An acceptor in a spherical valence band in an exchange field

The Luttinger parameters are γ₁ = 1 and γ₂ = γ₃ = 0.1. With spin-3/2 matrices J, in effective atomic units, H = 0.625p² − 0.1(p·J)² − 0.05J_z − 1/r. Enclose E, the lowest level with F_z = L_z + J_z = 5/2 and odd parity, in the 3D continuum.

Bounds are rounded outwards (lower ones down, upper ones up). Gaps and percentages come from the printed numbers.

The bands' inverse masses are 0.8 and 1.2. At p = 0 the states J_z = 3/2, 1/2, −1/2, −3/2 have energies −0.075, −0.025, 0.025 and 0.075, so the lowest edge is E₀ = −0.075. The kinetic energy is ½p·Gp for a 12×12 matrix G, whose symmetric choice has eigenvalues 0.6 (×4), 1.1 (×6) and 1.5 (×2). The momenta commute, so 0.2iε_abc J_c can be added to G_ab for free, which makes them 0.8 (×10) and 2 (×2).

The kinetic energy is at least 0.4p², and the sector's lowest Coulomb level has n = 2, so E ≥ −1/(2·0.8·2²) − 0.075 ≥ −0.2313. From above, the trial function r e^(−λr) with nℓ, m, spin = 2p, 1, 3/2 has ⟨H⟩ = 0.52λ² − 0.5λ − 0.075, and λ = 0.48 gives E ≤ −0.1951.

To prove E ≥ ε, show that H − ε has no negative eigenvalue. For a share t of the kinetic energy, write H − ε = [t(p² + λ²)/2 − 1/r] + W. The bracket is diagonal in the Sturmians, which are Coulomb functions with the common exponent λ and ⟨1/r⟩ = 1. Its entries are tλn − 1, with n = radial nodes + ℓ + 1, so only the first few are negative. W is a sum of squares ‖Xψ‖². Projecting each Xψ on a few Sturmians can only lower it, and leaves a finite matrix (Bazley–Fox).

Take t = 0.79, λ = 0.58 and ε = −0.2079, so that W = ½p·(G − 0.79)p + diag(0.000022, 0.050022, 0.100022, 0.150022). Drop the last term, which is positive. Let c₁ to c₆ be ψ's coefficients on (nℓ, m, spin) = (2p, 1, 3/2), (3p, 1, 3/2), (4p, 1, 3/2), (4f, 3, −1/2), (4f, 2, 1/2), (4f, 1, 3/2). The bracket is nonnegative on all others, and on these it gives
  −0.0836c₁² + 0.3746c₂² + 0.8328c₃² + 0.8328c₄² + 0.8328c₅² + 0.8328c₆².
Projected on n ≤ 3, the term in p·(G − t)p adds
  0.1212(c₁ + 0.007979c₂ − 0.3112c₃ + (45√3/94)c₄ − (45√2/94)c₅ + (9√15/94)c₆)²
  + 0.002892(c₂ + (√10/5)c₃ − (4√3/25)c₄ + (4√2/25)c₅ − (4√15/125)c₆)²
  + 0.001450(c₃)²
  + 0.007830(c₄ − (4√6/27)c₅ + (4√5/45)c₆)²
  + 0.005639(c₅ − (4√30/175)c₆)²
  + 0.004648(c₆)².
The sum has the diagonal 0.0376, 0.377, 0.847, 0.924, 0.895, 0.855. Eliminating c₆ down to c₁ gives the pivots 0.855, 0.894, 0.917, 0.845, 0.377, 0.018. With no negative pivots, E ≥ −0.2079.

Now every square is projected on n ≤ N + 1 and ℓ ≤ max ℓ + 1. The upper bound is Rayleigh–Ritz's on n ≤ N, with its own λ, and both are checked in interval arithmetic.
N | max ℓ | functions | λ | t | lower | upper | gap/binding | seconds, given λ
2 | 1 | 1 | 0.6 | 0.71 | −0.2042 | −0.1950 | 0.074 | 0.04
3 | 2 | 2 | 0.55 | 0.79 | −0.2004 | −0.1951 | 0.043 | 0.05
4 | 3 | 6 | 0.8 | 0.38 | −0.19948 | −0.19896 | 0.0042 | 0.04
6 | 5 | 18 | 0.8 | 0.38 | −0.199208 | −0.199120 | 7.1e-4 | 0.04
8 | 6 | 34 | 1 | 0.24 | −0.199153 | −0.1991410 | 9.7e-5 | 0.05
11 | 7 | 74 | 1 | 0.24 | −0.1991452 | −0.19914227 | 2.4e-5 | 0.06
15 | 8 | 122 | 1.2 | 0.17 | −0.19914286 | −0.199142515 | 2.8e-6 | 0.08
21 | 9 | 242 | 1.5 | 0.11 | −0.199142564 | −0.199142535 | 2.3e-7 | 0.2
The binding energy obeys 0.124142535 ≤ E₀ − E ≤ 0.124142564, and relative gaps use its lower end. The earlier lower bounds fall short of the best upper one by 26% (heaviest mass) and 7.1% (the worked projection).

Keeping only the lowest angular momenta, at N = 11 and the same λ, with t searched afresh:
max ℓ | its weight in ψ at N = 21 (uncertified) | lower | upper
1 | 0.98261 | −0.2051 | −0.1951
3 | 0.01738 | −0.1991465 | −0.1991408
5 | 4.4e-6 | −0.1991452 | −0.19914227

The best Ritz function's moments (uncertified), with the first trial's in brackets, are ⟨1/r⟩ ≈ 0.250 (0.240), ⟨r⟩ ≈ 5.01 (5.21), ⟨p²⟩ ≈ 0.257 (0.230), ⟨J_z⟩ ≈ 1.48 (1.50) and ⟨J_z²⟩ ≈ 2.22 (2.25).

Other levels, bounded the same way:
sector | level | lower | upper | level − E ≥ | ≤
F_z = 3/2, even | 1 | −0.59281 | −0.59278 | −0.39367 | −0.39363
F_z = 1/2, even | 1 | −0.54350 | −0.54346 | −0.34436 | −0.34431
F_z = 3/2, odd | 1 | −0.21786 | −0.21783 | −0.01872 | −0.01868

Varying the coefficient of −J_z:
coefficient of −J_z | E₀ | binding at least | at most
0 | 0 | 0.12568 | 0.12570
0.025 | −0.0375 | 0.12473 | 0.12476
0.05 | −0.075 | 0.12414 | 0.12415
0.1 | −0.15 | 0.12339 | 0.12342
0.2 | −0.3 | 0.12263 | 0.12265